Certified correlations of the spin-(2, ½, ½, ½, ½) Heisenberg chain of corner-sharing hexagons

Each cell n ∈ ℤ has spins aₙ, bₙ, cₙ, dₙ and fₙ of lengths 2, ½, ½, ½ and ½ (ħ = 1), and

H = Σₙ [aₙ·bₙ + aₙ·cₙ + dₙ·aₙ₊₁ + fₙ·aₙ₊₁ + bₙ·dₙ + cₙ·fₙ].

Bound the mean of O = aₙ·bₙ, averaged over n, in every ground state, and then other correlations.

Bounds are rounded outwards (lower ones down, upper ones up). Widths come from the printed bounds.

The spectrum of O runs from −1.5 to 1. A matrix-product state of bond dimension χ = 48 has energy at most U = −6.1612 per cell. A ground state of H is a trial state for H + tΣₙO, so if that operator's energy is at least L(t), then t⟨O⟩ ≥ L(t) − U.

For t = −1, that operator is the sum of the translates of

K = a₁·c₁ + d₁·a₂ + f₁·a₂ + b₁·d₁ + c₁·f₁.

The lowest sectors of K begin at −4.9222 for total spin 0, −4.890 for 1 and −4.821 for 2. So ⟨O⟩ ≤ (−4.923 + 6.1612)/(−1) ≤ −1.238.

Averaged over translations, any state's density matrix on the consecutive sites b₁, c₁, d₁, f₁, a₂, b₂, c₂, d₂, f₂ (written b₁…f₂) has equal marginals on its first and last four spins. Minimizing the energy over all such matrices, at round values of t picked with hindsight from the optimization below, gives:

t | L(t) | ⟨O⟩
−2 | −5.473 | ≤ −0.344
−1 | −4.863 | ≤ −1.298
−0.5 | −5.510 | ≤ −1.302
5 | −13.658 | ≥ −1.500
10 | −21.149 | ≥ −1.499
20 | −36.144 | ≥ −1.500

With t optimized for each side, and shown rounded, the interval closes as follows. Each row rests on separate certificates, which are not printed. At infinite t, H drops out, which leaves a bound on O alone, such as an end of its spectrum. Widths are fractions of the operator's spectral range.

best cluster tried of each length, by L(0) | L(0) | best t (lower, upper) | ⟨O⟩ | width | time
a₁…a₂ | −6.363 | ∞, −1.059 | −1.5 to −1.246 | 10% | 0.3 s
a₁…b₂ | −6.310 | ∞, −0.964 | −1.5 to −1.252 | 9.9% | 0.7 s
a₁…c₂ | −6.221 | 9.6, −0.699 | −1.499 to −1.316 | 7.3% | 1 s
b₁…f₂ | −6.221 | 8.5, −0.73 | −1.499 to −1.321 | 7.1% | 0.7 s

Without any U, b₁…f₂ allows −1.5 to 1; with U = −4.49999 (χ = 1), −1.5 to 0.290; with U = −5.617 (χ = 2), −1.5 to −0.763; with U = −6.081 (χ = 4), −1.5 to −1.223.

The same method bounds other means. The last two columns, from the density matrix that gives L(0) and from the trial state, are uncertified.

operator | spectral range | proved on b₁…f₂ | width | at L(0) | trial state
aₙ·bₙ | 2.5 | −1.499 to −1.321 | 7.1% | −1.447 | −1.456
bₙ·dₙ | 1 | −0.347 to −0.081 | 27% | −0.216 | −0.168
bₙ·cₙ | 1 | 0.220 to 0.25 | 3.0% | 0.245 | 0.246
cₙ·dₙ | 1 | −0.266 to −0.037 | 23% | −0.151 | −0.114
fₙ·bₙ₊₁ | 1 | 0.208 to 0.25 | 4.2% | 0.245 | 0.242
aₙ·dₙ | 2.5 | 0.273 to 0.878 | 24% | 0.633 | 0.439
cₙ·bₙ₊₁ | 1 | −0.306 to −0.009 | 30% | −0.151 | −0.091
cₙ·dₙ₊₁ | 1 | −0.026 to 0.25 | 28% | 0.245 | 0.040

These averages over n have consequences. The spins aₙ and bₙ are entangled for at least some n, as −1.321 < −1, the limit for separable states. The sign of ⟨cₙ·dₙ₊₁⟩ stays open.